Is there a complete gap above band 1 of a hexagonal lattice with space group P6/mmm?

An atom in the infinite continuum has H = −∇² + V with

V = 0.6 [cos x + cos y + cos(x − y)] cos z.

The coordinates are the phases bᵢ·r of the cell's reciprocal basis, so ∇² = ∂x² + ∂x∂y + ∂y² + 0.25∂z², with energies in units of ħ²b₁²/2m. Reciprocal vectors G = (h, j, l) have integer entries, and |G|² = h² + hj + j² + 0.25l². Bound Δ = min E₂(k) − max E₁(k), over the whole Brillouin zone of the primitive cell.

Bounds are rounded outwards (lower ones down, upper ones up), and squared distances are rounded up. Percentages and bounds on Δ come from the printed numbers, unless marked “before rounding” or “by slope”.

Term by term, V ≥ v = −(0.6×3) = −1.8.

Symmetry and time reversal leave 1/24 of the zone, a polyhedron with corners Γ = (0, 0, 0), A = (0, 0, 1/2), M = (1/2, 0, 0), L = (1/2, 0, 1/2), K = (1/3, 1/3, 0) and H = (1/3, 1/3, 1/2), where |k|² ≤ 19/48. Plane waves up to a cutoff give upper bounds. On the rest H(k) ≥ d(G) = (|G| − |k|max)² − 1.8. If every d exceeds 0.2, subtracting Σ V|G⟩⟨G|V/(d − 0.2) over them (Schur) gives a lower matrix, whose levels below 0.2 are lower bounds at every k. Where a coarse search puts the edges, the two matrices give:

G² up to | waves | least d | E₁ at H | E₂ at A
2 | 35 | (√2.25 − 0.629)² − 1.8 ≈ −1.0 | ≤ −0.133, no lower bound | ≤ −0.095, no lower bound
3.25 | 67 | (√4 − 0.629)² − 1.8 ≈ 0.1 | ≤ −0.194, no lower bound | ≤ −0.102, no lower bound
5.25 | 135 | (√6.25 − 0.629)² − 1.8 ≈ 1.7 | [−0.2439, −0.2354] | [−0.10512, −0.10472]
9.25 | 301 | (√10 − 0.629)² − 1.8 ≈ 4.6 | [−0.23920, −0.23907] | [−0.104837, −0.104834]

With 301 waves, the symmetry points and corners show that Δ ≤ −0.104 + 0.24 = 0.136:

k | levels for V = 0 | E₁ | E₂
Γ | 0, 1/4 (×2) | [−0.296, −0.295] | [−0.071, −0.070]
A | 1/16 (×2) | [−0.289, −0.288] | [−0.105, −0.104]
M | 1/4 (×2) | [−0.246, −0.245] | [0.051, 0.052]
L | 5/16 (×4) | [−0.246, −0.244] | [0.056, 0.057]
K | 1/3 (×3) | [−0.240, −0.239] | [0.130, 0.131]
H | 19/48 (×6) | [−0.240, −0.239] | [0.135, 0.136]

In between, use that H(k) − |k|² is affine in k. Cut the domain into eight cells and freeze the lowest state of each centre. Its energy is at least E₁ and convex in k, so the corners prove E₁ ≤ −0.156:

corners (worst 6 cells) | top Ritz value there
(1/6, 1/6, 1/4), A, L, H | −0.249, −0.190, −0.190, −0.156
(1/4, 0, 1/4), A, L, (1/6, 1/6, 1/4) | −0.265, −0.235, −0.165, −0.251
Γ, M, (1/6, 1/6, 0), (1/6, 1/6, 1/4) | −0.242, −0.167, −0.261, −0.252
Γ, M, L, (1/6, 1/6, 1/4) | −0.200, −0.191, −0.171, −0.251
(1/6, 1/6, 1/4), M, L, H | −0.217, −0.205, −0.220, −0.190
(1/6, 1/6, 0), M, K, (1/6, 1/6, 1/4) | −0.246, −0.206, −0.192, −0.238

For E₂, cut the domain afresh, and in each cell add to the lower matrix a large multiple of the projector on the centre's lowest state. That has rank one, so the least eigenvalue μ is still at most E₂. For any point c, μ − |k − c|² is concave in k, so its least value at the corners bounds the whole cell. With rounded entries this gives E₂ ≥ −0.117, as the worst cell keeps the better bound that the same test gave on a larger cell, from which it was cut:

corners (worst 6 cells) | μ there | c | squared distance to c | least difference | bound kept from a larger cell
Γ, A, (1/8, 0, 1/8), (1/12, 1/12, 1/8) | −0.071, −0.116, −0.065, −0.062 | (0, 0, 0.43) | 0.047, 0.002, 0.039, 0.045 | −0.118 | −0.114 on Γ, A, (1/4, 0, 1/4), (1/6, 1/6, 1/4)
(1/6, 1/6, 1/4), A, L, H | −0.028, −0.106, 0.056, 0.135 | (0.08, 0.01, 0.5) | 0.062, 0.008, 0.173, 0.251 | −0.117 | –
(1/8, 0, 1/8), A, (1/4, 0, 1/4), (1/12, 1/12, 1/8) | −0.066, −0.113, −0.042, −0.062 | (0.01, 0, 0.49) | 0.047, 0.001, 0.072, 0.052 | −0.114 | –
(1/12, 1/12, 1/8), A, (1/4, 0, 1/4), (1/6, 1/6, 1/4) | −0.063, −0.111, −0.041, −0.026 | (0.01, 0.01, 0.48) | 0.048, 0.001, 0.069, 0.087 | −0.113 | –
(1/4, 0, 1/4), A, (1/4, 0, 1/2), (1/6, 1/6, 1/4) | −0.042, −0.107, −0.055, −0.026 | (0.02, 0.02, 0.48) | 0.062, 0.002, 0.049, 0.078 | −0.109 | –
Γ, M, L, H | −0.077, 0.048, 0.055, 0.132 | (0.14, 0.01, 0.14) | 0.026, 0.131, 0.159, 0.237 | −0.105 | –

Conversely, E₁ ≥ −0.23920 at H and E₂ ≤ −0.104834 at A, so Δ ≤ 0.134366. The slack is the distance to that, as a share of its size. Now bisect the worst cell repeatedly, each half keeping its parent's bound if that is better. Here the corner values and distances aren't rounded. For comparison, the last column uses only that √(E + 1.8) has slope at most 1 in k, with at least as many cells.

cells | max E₁ ≤ | min E₂ ≥ | Δ ≥ | slack | time | Δ ≥, by slope
3 + 3 | −0.110 | −0.119 | −0.009 | 107% | 0.2 s | −1.833
8 + 8 | −0.156 | −0.114 | 0.042 | 69% | 0.7 s | −1.442
40 + 40 | −0.208 | −0.106 | 0.102 | 24% | 3.7 s | −0.665
200 + 200 | −0.2350 | −0.1049 | 0.1301 | 3.2% | 22 s | −0.263
800 + 200 | −0.23871 | −0.10484 | 0.13387 | 0.37% | 33 s | −0.087

So 0.13387 ≤ Δ ≤ 0.134366, and the gap is complete. Before rounding, the cutoff's uncertainty in the two levels behind the upper bound makes up 26% of this interval. Discarding the cells whose bounds rule them out puts the minimum within 0.0025 of A, up to symmetry.

The same proof at other depths gives:

V scaled by | max E₁ | min E₂ | Δ
0.25 | [0.297, 0.299] | [0.049, 0.050] | [−0.250, −0.247]
0.5 | [0.154, 0.158] | [0.014, 0.016] | [−0.144, −0.138]
0.75 | [−0.027, −0.024] | [−0.038, −0.037] | [−0.014, −0.010]
1 | [−0.23920, −0.23871] | [−0.10484, −0.104834] | [0.13387, 0.134366]

The gap opens between 0.75 and 1 times this depth.